CH₃ torsion in ethylcyclopropane: the A–E splitting

The CH₃ group of ethylcyclopropane (SMILES CCC1CC1), with the dihedral H–C–C–C near 60°, turns about its C–C bond. In cm⁻¹, on 2π-periodic functions,

H = −5.59 d²/dφ² + V, V = 1116(1 − cos 3φ)/2 + 7(1 − cos 6φ)/2.

V was fitted to MP2/def2-TZVP energies along a relaxed scan, and F = 5.59 comes from the reduced moment of inertia; the rounded numbers define H.

H mixes the waves exp(imφ) only within a class of m modulo 3. Let E_A and E_E be the lowest levels for m ≡ 0 and m ≡ 1, and bound δ = E_E − E_A. All claims are about this model, not about experiment.

Bounds, including derived ones, are rounded outwards (lower ones down, upper ones up). Widths, ratios and the difference of two Ritz values come from the printed numbers.

With c = cos 3φ, V = 565 − 558c − 7c² ≥ 0. The positive function exp(bc) has local energy Hψ/ψ = V + 50.31(bc − b²(1 − c²)). At b = 2.25 that is 310.3056 − 444.8025c + 247.6944c², least at c = 0.898, so by Barta's inequality both levels are at least 110.61.

In plane waves the diagonal is 5.59m² + 561.5, and m is coupled to m ± 3 by −279 and to m ± 6 by −1.75. For E_E keep the 5 waves m = −5, −2, 1, 4, 7, whose diagonal entries are 701.25, 583.86, 567.09, 650.94, 835.41. The lowest eigenvector of this block is about (0.274, 0.557, 0.632, 0.432, 0.172), and gives E_E ≤ 129.2.

Since V ≥ 0 and E_E ≤ 129.2, on the omitted waves H − E_E is at least the diagonal matrix 5.59m² − 129.2, which is 228.56 at m = −8, 429.8 at m = 10, 547.19 at m = −11 and 815.51 at m = 13, and larger beyond. Eliminating them (a Schur complement) therefore takes at most Σₘ H_am H_mb/(5.59m² − 129.2) from the block, as a matrix in a and b. The corners lose 279²/228.56 + 1.75²/547.19 = 340.58 at m = −5 and 279²/429.8 + 1.75²/815.51 = 181.11 at m = 7; the off-diagonal entries beside them lose 2.14 and 1.14, and the diagonal loses 0.0134 at m = −2 and 0.00713 at m = 4. With 68.4 subtracted from its diagonal, the lowered block has the positive pivots 292.3, 245.0, 177.1, 136.8, 0.65. So E_E ≥ 68.4.

Keeping more waves of least |m| in each class gives (fewer than 3 do not bound δ, and are left out):

waves | E_A | E_E | δ | width/final δ | time
3 | [−6667, 191] | ≤ 194.9 | no bound | – | 4 ms
5 | [92.6, 127.2] | [68.4, 129.2] | [−59, 37] | 6600000 | 20 ms
7 | [115.7, 117.4] | [115.1, 117.8] | [−2.3, 2.1] | 300000 | 30 ms
9 | [116.480, 116.537] | [116.46, 116.57] | [−0.08, 0.09] | 12000 | 40 ms
11 | [116.4984, 116.4997] | [116.4981, 116.5005] | [−0.0016, 0.0021] | 250 | 60 ms
13 | [116.498735, 116.498750] | [116.498745, 116.498781] | [−0.5×10⁻⁵, 4.6×10⁻⁵] | 3.5 | 70 ms
15 | [116.49873823, 116.49873835] | [116.49875284, 116.49875317] | [1.449×10⁻⁵, 1.494×10⁻⁵] | 0.031 | 100 ms
17 | [116.49873824924, 116.49873824986] | [116.4987528970, 116.4987528990] | [1.46471×10⁻⁵, 1.46498×10⁻⁵] | 0.00018 | 100 ms
19 | [116.49873824931, 116.49873824932] | [116.49875289732, 116.49875289734] | [1.464800×10⁻⁵, 1.464803×10⁻⁵] | 2.0×10⁻⁶ | 200 ms

With 3 waves the omitted floor, 139.75 at |m| = 5, is not above the rounded upper bound 194.9, so E_E has no Schur bound. Barta's bound misses E_A by 5.9, or 400000 times δ, and the Schur bound overtakes it with 7 waves. The two levels' brackets separate with 15 waves. The difference of two Ritz values is no bound: with 13 waves it is 3.1×10⁻⁵. For ethylcyclopropane the splitting is 439.13 to 439.14 kHz, 2.62×10⁻⁶ of the free rotor's value 5.59 cm⁻¹.

Changing one thing at a time:

change | waves | E_A | δ | lower end/1.464800×10⁻⁵
CD₃ (F = 2.94) | 23 | [85.187, 85.188] | [9.763×10⁻⁹, 9.764×10⁻⁹] | 0.000667
CT₃ (F = 2.06) | 27 | [71.557, 71.558] | [5.605×10⁻¹¹, 5.606×10⁻¹¹] | 3.83×10⁻⁶
cos 6φ term dropped | 17 | [115.24, 115.25] | [1.54211×10⁻⁵, 1.54227×10⁻⁵] | 1.05
coefficient 1116 lowered to 950 | 17 | [107.41, 107.42] | [5.539×10⁻⁵, 5.540×10⁻⁵] | 3.78
coefficient 1116 raised to 1300 | 19 | [125.82, 125.83] | [3.709×10⁻⁶, 3.710×10⁻⁶] | 0.253

Without the term in cos 6φ H is Mathieu's operator with q = 1116/50.31 ≈ 22.1825. The deep-well formula 301.86·√(2/π)·q^(3/4)·exp(−4√q) gives 1.620×10⁻⁵, which is 1.05 times the certified 1.54211×10⁻⁵.

Gaps and ratios use the printed bounds unless stated. Intermediate decimals and uncertified values are each rounded from full precision. The final splitting is the row with 19 waves.